Three-index conditions on a few orbitals: cyclic P₃⁻ with P1–P3 and P2–P3 at 2.5 Å, (8e, 8o)

The model geometry is C2v, with these bond lengths in Å: P1–P2 2.46; P1–P3, P2–P3 2.07. From there P1–P3 and P2–P3 are set to 2.5 Å, with the other exactly given coordinates fixed. H is the Coulomb Hamiltonian of 8 electrons in the 8 natural orbitals of a ¹A₁ CASSCF/def2-SVP solution, with 19 inner orbitals (9 a₁, 1 a₂, 3 b₁, 6 b₂) kept full. This finite model is defined by its integrals in double precision, and its lower bounds say nothing about the continuum.

Orbitals (C2v labels; main atomic weights):
1 (a₁): σ(P–P); P1/P2 3p 62%, P3 3p 33%
2 (b₂): σ(P2–P3, P1–P3); P1/P2 3p 58%, P3 3p 41%
3 (a₁): σ(P1–P2); P1/P2 3p 91%
4 (b₁): mixed π; P1/P2 3p 93%
5 (a₂): π*(P1–P2); P1/P2 3p 100%
6 (b₂): σ*(P1–P2); P1/P2 3p 68%, P3 3p 31%
7 (b₂): σ*(P1–P2); P1/P2 3p 64%, P3 3p 25%
8 (a₁): σ*(P2–P3, P1–P3); P3 3p 56%, P1/P2 3p 33%

The determinant Φ with occupations |22220000⟩ lies at −1021.7617 hartree. E is H's lowest singlet eigenvalue, in millihartree (mEh) from there, and −E will be called the correlation energy. On which orbitals must T1 and T2′ be imposed to mend the DQG lower bound?

Energy bounds are rounded outwards (lower ones down, upper ones up). The gaps and percentages that follow come from the printed numbers.

⟨H⟩ is linear in the one- and two-electron density matrices (the moments), so its minimum under conditions that every state obeys is a lower bound, here certified in interval arithmetic. The minimizing moments are called the optimum. With annihilators a, occupations n = a†a and their total N, ⟨B†B⟩ ≥ 0 for any linear combination B of monomials aa (D), a†a† (Q) or a†a (G). For aaa (T1) or a†aa (T2), the three-electron terms cancel in ⟨B†B + BB†⟩ ≥ 0. T2′ is ⟨B†B + CC†⟩ ≥ 0, where C is of type a†aa and B adds single annihilators to it. The moments are spin-invariant, and obey the sum rules ⟨X(N − 8)⟩ = ⟨XS_z⟩ = 0 for X = 1 or a†a.

Full CI (480 ¹A₁ functions) gives a state Ψ with the leading weights |22220000⟩ 0.712, |22202000⟩ 0.158, |22111100⟩ 0.019, |22020200⟩ 0.0091, |12211010⟩ 0.0072, |11220101⟩ 0.0071 and occupations 1.938, 1.921, 1.908, 1.598, 0.403, 0.105, 0.067, 0.061. Ψ proves E ≤ −146.421 and is numerically exact, so a lower bound's gap to that is its own slack. DQG gives E ≥ −162.13 in 0.3 s, a gap of 15.709 mEh, or 11% of the correlation energy.

Restricted to k orbitals, T1 and T2′ are matrices with one row for each operator, or k(2k² − k + 1) spin-adapted rows. The DQG optimum, with (uncertified) occupations 1.926, 1.896, 1.884, 1.609, 0.406, 0.120, 0.080, 0.079, violates them by over 10⁻⁵ on 3 of the 28 pairs, 27 of the 56 triples and 59 of the 70 quadruples of orbitals. An eigenvalue is the least value of a condition's mean square over B with coefficients of norm 1. Each line below adds the conditions on one of the most violated sets to DQG, or on all sets of a size at once, as separate matrices.
orbitals | rows | lowest eigenvalue | E ≥ | DQG gap closed
{4,7} | 14 | −0.0079 | −162.10 | 0.2%
{4,5} | 14 | −0.0030 | −162.09 | 0.3%
{4,6,7} | 48 | −0.011 | −162.03 | 0.6%
{3,4,7} | 48 | −0.0096 | −162.05 | 0.5%
{2,4,7} | 48 | −0.0084 | −162.10 | 0.2%
{2,4,5,8} | 116 | −0.021 | −161.67 | 2.9%
{3,4,5,6} | 116 | −0.017 | −161.73 | 2.5%
{1,3,6,7} | 116 | −0.016 | −160.93 | 7.6%
{1,4,5,7} | 116 | −0.014 | −161.70 | 2.7%
all pairs | 392 | – | −162.07 | 0.4%
all triples | 2688 | – | −161.65 | 3.1%
all quadruples | 8120 | – | −159.27 | 18%

Now grow the best of those quadruples, 1 [σ(P–P)], 3 [σ(P1–P2)] and 6, 7 [σ*(P1–P2)], by adding each time the orbital that exposes the lowest eigenvalue. The DQG optimum violates T1 on the set. Take B₁ = a₆↑a₁↓a₁↑, B₂ = a₆↑a₃↑a₁↓ and B₃ = a₇↑a₃↑a₁↓ (braces are anticommutators).
rounded mean of | Ψ | DQG
{B₁†, B₁} = n₁↑n₁↓n₆↑ + (1−n₁↑)(1−n₁↓)(1−n₆↑) = 1 − n₁↑ − n₁↓ − n₆↑ + n₁↑n₁↓ + n₁↑n₆↑ + n₁↓n₆↑ | 0.0504 | 0.0745
{B₂†, B₂} = n₁↓n₃↑n₆↑ + (1−n₁↓)(1−n₃↑)(1−n₆↑) | 0.0205 | 0.0174
{B₃†, B₃} = n₁↓n₃↑n₇↑ + (1−n₁↓)(1−n₃↑)(1−n₇↑) | 0.0198 | 0.0118
{B₁†, B₂} = −[n₁↓n₆↑ − (1−n₁↓)(1−n₆↑)]a†₁↑a₃↑ = (1 − n₁↓ − n₆↑)a†₁↑a₃↑ | 0.0003 | −0.0005
{B₁†, B₃} = −[n₁↓ + (1−n₁↓)]a†₁↑a†₆↑a₇↑a₃↑ = −a†₁↑a†₆↑a₇↑a₃↑ | 0.0167 | 0.0219
{B₂†, B₃} = [n₁↓n₃↑ − (1−n₁↓)(1−n₃↑)]a†₆↑a₇↑ = −(1 − n₁↓ − n₃↑)a†₆↑a₇↑ | −0.0098 | −0.0135
For B = B₁ − 2B₂ − 3B₃, the last column gives ⟨B†B + BB†⟩ = 0.0745 + 4×0.0174 + 9×0.0118 + 4×0.0005 − 6×0.0219 − 12×0.0135 = −0.0411, against 0.0916 in Ψ.
The DQG optimum violates T2′ on the set. Take B₁ = a†₇↓a₇↑a₃↑ and B₂ = a†₇↓a₆↑a₃↑.
rounded mean of | Ψ | DQG
{B₁†, B₁} = n₃↑n₇↑(1−n₇↓) + (1−n₃↑)(1−n₇↑)n₇↓ = n₇↓ + n₃↑n₇↑ − n₃↑n₇↓ − n₇↑n₇↓ | 0.0218 | 0.0077
{B₂†, B₂} = n₃↑n₆↑(1−n₇↓) + (1−n₃↑)(1−n₆↑)n₇↓ | 0.0201 | 0.0061
{B₁†, B₂} = [n₃↑(1−n₇↓) − (1−n₃↑)n₇↓]a†₇↑a₆↑ = (n₃↑ − n₇↓)a†₇↑a₆↑ | −0.0119 | −0.0098
In the last column the cross term's size exceeds the Cauchy–Schwarz limit √(0.0077×0.0061) = 0.0069. For B = B₁ + B₂, ⟨B†B + BB†⟩ = 0.0077 + 0.0061 − 2×0.0098 = −0.0058, against 0.0181 in Ψ. With 116 rows on {1,3,6,7} (0.3 s), E ≥ −160.93: 7.6% of the DQG gap is closed.

Adding orbital 2, 4, 5 or 8 would expose an eigenvalue of −0.012, −0.011, −0.0061 or −0.0064, so 2 [σ(P2–P3, P1–P3)] is next. The previous optimum violates T1 on the enlarged set. For B = a₆↑a₃↑a₂↓, {B†, B} = n₂↓n₃↑n₆↑ + (1−n₂↓)(1−n₃↑)(1−n₆↑) = 1 − n₂↓ − n₃↑ − n₆↑ + n₂↓n₃↑ + n₂↓n₆↑ + n₃↑n₆↑ has the mean 0.014 in Ψ, but −0.002 in that optimum.
The previous optimum violates T2′ on the enlarged set. Take B₁ = a†₂↑a₆↑a₁↑, B₂ = a†₂↑a₇↑a₃↑, B₃ = a†₂↑a₆↑a₃↑ and B₄ = a†₂↑a₇↑a₁↑.
rounded mean of | Ψ | optimum
{B₁†, B₁} = n₁↑(1−n₂↑)n₆↑ + (1−n₁↑)n₂↑(1−n₆↑) = n₂↑ − n₁↑n₂↑ + n₁↑n₆↑ − n₂↑n₆↑ | 0.04083 | 0.04943
{B₂†, B₂} = (1−n₂↑)n₃↑n₇↑ + n₂↑(1−n₃↑)(1−n₇↑) | 0.04696 | 0.04667
{B₃†, B₃} = (1−n₂↑)n₃↑n₆↑ + n₂↑(1−n₃↑)(1−n₆↑) | 0.03097 | 0.03031
{B₄†, B₄} = n₁↑(1−n₂↑)n₇↑ + (1−n₁↑)n₂↑(1−n₇↑) | 0.02617 | 0.02066
{B₁†, B₂} = [(1−n₂↑) + n₂↑]a†₁↑a†₆↑a₇↑a₃↑ = a†₁↑a†₆↑a₇↑a₃↑ | −0.01668 | −0.02289
{B₁†, B₃} = [(1−n₂↑)n₆↑ − n₂↑(1−n₆↑)]a†₁↑a₃↑ = −(n₂↑ − n₆↑)a†₁↑a₃↑ | 0.00048 | 0.00261
{B₁†, B₄} = [n₁↑(1−n₂↑) − (1−n₁↑)n₂↑]a†₆↑a₇↑ = (n₁↑ − n₂↑)a†₆↑a₇↑ | −0.01068 | −0.01530
{B₂†, B₃} = [(1−n₂↑)n₃↑ − n₂↑(1−n₃↑)]a†₇↑a₆↑ = −(n₂↑ − n₃↑)a†₇↑a₆↑ | −0.02377 | −0.02847
{B₂†, B₄} = [(1−n₂↑)n₇↑ − n₂↑(1−n₇↑)]a†₃↑a₁↑ = −(n₂↑ − n₇↑)a†₃↑a₁↑ | −0.00692 | −0.00667
{B₃†, B₄} = [(1−n₂↑) + n₂↑]a†₃↑a†₆↑a₇↑a₁↑ = a†₃↑a†₆↑a₇↑a₁↑ | −0.00131 | −0.00149
For B = 2B₁ + 3B₂ + 3B₃ + 3B₄, the last column gives ⟨B†B + BB†⟩ = 4×0.04943 + 9×0.04667 + 9×0.03031 + 9×0.02066 − 12×0.02289 + 12×0.00261 − 12×0.01530 − 18×0.02847 − 18×0.00667 − 18×0.00149 = −0.00982, against 0.20166 in Ψ. With 230 rows on {1,2,3,6,7} (0.6 s), E ≥ −160.29: 12% of the DQG gap is closed.

Adding orbital 4, 5 or 8 would expose an eigenvalue of −0.015, −0.0073 or −0.019, so 8 [σ*(P2–P3, P1–P3)] is next. The previous optimum violates T1 on the enlarged set. Take B₁ = a₆↑a₂↑a₁↑ and B₂ = a₈↑a₃↑a₁↑.
rounded mean of | Ψ | optimum
{B₁†, B₁} = n₁↑n₂↑n₆↑ + (1−n₁↑)(1−n₂↑)(1−n₆↑) = 1 − n₁↑ − n₂↑ − n₆↑ + n₁↑n₂↑ + n₁↑n₆↑ + n₂↑n₆↑ | 0.0320 | 0.0350
{B₂†, B₂} = n₁↑n₃↑n₈↑ + (1−n₁↑)(1−n₃↑)(1−n₈↑) | 0.0119 | 0.0028
{B₁†, B₂} = [n₁↑ + (1−n₁↑)]a†₂↑a†₆↑a₈↑a₃↑ = a†₂↑a†₆↑a₈↑a₃↑ | −0.0140 | −0.0148
In the last column the cross term's size exceeds the Cauchy–Schwarz limit √(0.0350×0.0028) = 0.0099. For B = B₁ + 2B₂, ⟨B†B + BB†⟩ = 0.0350 + 4×0.0028 − 4×0.0148 = −0.0130, against 0.0236 in Ψ.
The previous optimum violates T2′ on the enlarged set. Take B₁ = a†₂↓a₈↑a₁↑, B₂ = a†₂↓a₇↑a₂↑ and B₃ = a†₁↓a₇↑a₁↑.
rounded mean of | Ψ | optimum
{B₁†, B₁} = n₁↑(1−n₂↓)n₈↑ + (1−n₁↑)n₂↓(1−n₈↑) = n₂↓ − n₁↑n₂↓ + n₁↑n₈↑ − n₂↓n₈↑ | 0.0195 | 0.0172
{B₂†, B₂} = n₂↑(1−n₂↓)n₇↑ + (1−n₂↑)n₂↓(1−n₇↑) | 0.0167 | 0.0097
{B₃†, B₃} = n₁↑(1−n₁↓)n₇↑ + (1−n₁↑)n₁↓(1−n₇↑) | 0.0165 | 0.0069
{B₁†, B₂} = [(1−n₂↓) + n₂↓]a†₁↑a†₈↑a₇↑a₂↑ = a†₁↑a†₈↑a₇↑a₂↑ | −0.0101 | −0.0100
{B₁†, B₃} = −[n₁↑ + (1−n₁↑)]a†₁↓a†₈↑a₇↑a₂↓ = −a†₁↓a†₈↑a₇↑a₂↓ | 0.0083 | 0.0098
{B₂†, B₃} = [n₇↑ + (1−n₇↑)]a†₁↓a†₂↑a₂↓a₁↑ = a†₁↓a†₂↑a₂↓a₁↑ | −0.0067 | −0.0003
For B = B₁ + B₂ − B₃, the last column gives ⟨B†B + BB†⟩ = 0.0172 + 0.0097 + 0.0069 − 2×0.0100 − 2×0.0098 + 2×0.0003 = −0.0052, against 0.0293 in Ψ. With 402 rows on {1,2,3,6,7,8} (1.3 s), E ≥ −156.57: 35% of the DQG gap is closed.

Adding orbital 4 or 5 would expose an eigenvalue of −0.014 or −0.011, so 4 [mixed π] is next. With 644 rows on {1,2,3,4,6,7,8} (1.4 s), E ≥ −155.11: 45% of the DQG gap is closed.

Orbital 5 [π*(P1–P2)] comes last. With 968 rows on {1,2,3,4,5,6,7,8} (2.8 s), E ≥ −147.945: 90% of the DQG gap is closed, and 1.524 mEh (1.0% of the correlation energy) is left.

Leaving one orbital out loses part of the full gain, from DQG to T1 and T2′ on all orbitals:
orbital | occupation in Ψ | E ≥ | share of the full gain lost
1 [σ(P–P)] | 1.938 | −157.65 | 68%
2 [σ(P2–P3, P1–P3)] | 1.921 | −155.97 | 57%
3 [σ(P1–P2)] | 1.908 | −156.15 | 58%
4 [mixed π] | 1.598 | −155.07 | 50%
5 [π*(P1–P2)] | 0.403 | −155.11 | 51%
6 [σ*(P1–P2)] | 0.105 | −157.23 | 65%
7 [σ*(P1–P2)] | 0.067 | −157.51 | 67%
8 [σ*(P2–P3, P1–P3)] | 0.061 | −155.29 | 52%